Gap of a frustration-free condensate with 3 modes

N bosons with annihilators a, b, c have the Hamiltonian H/N, where H = B₁†B₁ + B₂†B₂ + B₃†B₃ + 2B₄†B₄ + B₅†B₅ and
B₁ = a² − ab
B₂ = a² − ac
B₃ = a² − bc
B₄ = a² − c²
B₅ = b² − c²
Bound the least nonzero level Δ as N → ∞.

All bounds are rounded outwards (lower ones down, upper ones up). The percentage width comes from the printed bounds.

H is a sum of positive terms hᵢⱼ, one for each pair of particles. On monomials in the creation operators it acts by differentiation, and is an integer matrix. Two particles: H = [[10,−1,−1,0,−1,−4], [−2,1,0,0,0,0], [−2,0,1,0,0,0], [0,0,0,2,0,−2], [−2,0,0,0,1,0], [−4,0,0,−2,0,6]] on a²,ab,ac,b²,bc,c². So a pair term has norm at most 12.938.

Upper bounds. A condensate φ on which every B vanishes has zero energy. Move one boson to an eigenvector of the weighted sum of ∇B∇Bᵀ/|φ|². That state is an eigenstate of H/N up to an error of order 1/√N, so each nonzero eigenvalue x is at least Δ. For example, by amplitudes a:b:c,
1:1:1 has [[14,−3,−11], [−3,6,−3], [−11,−3,14]]/3, x(x − 3)(3x − 25) = 0, so Δ ≤ 3.

Lower bounds. H² sums products of pair terms that coincide (≥ 0), share one particle (T) or are disjoint (R ≥ 0). If T + tR ≥ κH for n particles and some fixed t, averaging over the n-subsets of N particles gives T + tR(n − 3)/(N − 3) ≥ κH(N − 2)/(n − 2). For large N the left side is at most H², so Δ ≥ κ/(n − 2). For n = 3, κ is the least generalized eigenvalue away from the zero mode. On the class of connected states on which H acts:
a³,a²b,a²c,ab²,abc,ac²,b³,b²c,bc²,c³: H = [[30,−2,−2,0,−1,−4,0,0,0,0], [−6,12,0,−2,−1,0,0,−2,−4,0], [−6,0,12,0,−1,−2,0,0,−2,−12], [0,−2,0,4,0,−2,0,0,0,0], [−6,−2,−2,0,3,0,0,0,0,0], [−12,0,−2,−2,0,8,0,0,0,0], [0,0,0,0,0,0,6,0,−2,0], [0,−2,0,0,0,0,0,4,0,−6], [0,−4,−2,0,0,0,−6,0,8,0], [0,0,−4,0,0,0,0,−2,0,18]], T = [[612,−60,−52,4,−18,−84,0,4,12,24], [−180,54,18,−10,0,20,0,−10,−16,12], [−156,18,86,4,0,−2,12,16,−18,−168], [12,−10,4,10,0,−8,0,0,0,0], [−108,0,0,0,10,16,0,0,0,0], [−252,20,−2,−8,8,58,0,0,0,0], [0,0,4,0,0,0,24,0,−12,0], [12,−10,16,0,0,0,0,18,0,−84], [36,−16,−18,0,0,0,−36,0,34,0], [24,4,−56,0,0,0,0,−28,0,216]], κ = 0.8910
So Δ ≥ 0.891.

Lower bounds on Δ as n grows. Knabe's version uses only the n-particle gap ε and the pair term's norm, and the other columns are κ/(n − 2):
n | largest matrix | gap ε of H ≥ | Knabe (ε − 12.938)/(n − 2) | t = 0 | t = 1 | t = 100 | seconds
3 | 10 | 2.872 | none | 0.891 | 0.891 | 0.891 | 0.02
4 | 15 | 5.609 | none | 1.44 | 1.79 | 2.945 | 0.03
5 | 21 | 9.209 | none | 1.59 | 2.20 | 2.982 | 0.03
7 | 36 | 17.42 | 0.8964 | 1.69 | 2.60 | 2.9927 | 0.03
10 | 66 | 26.63 | 1.7115 | 1.75 | 2.77 | 2.9960 | 0.04
15 | 136 | 41.66 | 2.20 | 1.80 | 2.86 | 2.9977 | 0.09
25 | 351 | 71.68 | 2.554 | 1.83 | 2.926 | 2.9987 | 0.7

So 2.9987 ≤ Δ ≤ 3, a width of 0.043% of the upper bound. A worst state (uncertified) at n = 25, t = 100 has mean composition 33:34:33%, against 33:33:33% (100% in all before rounding) for the best condensate above.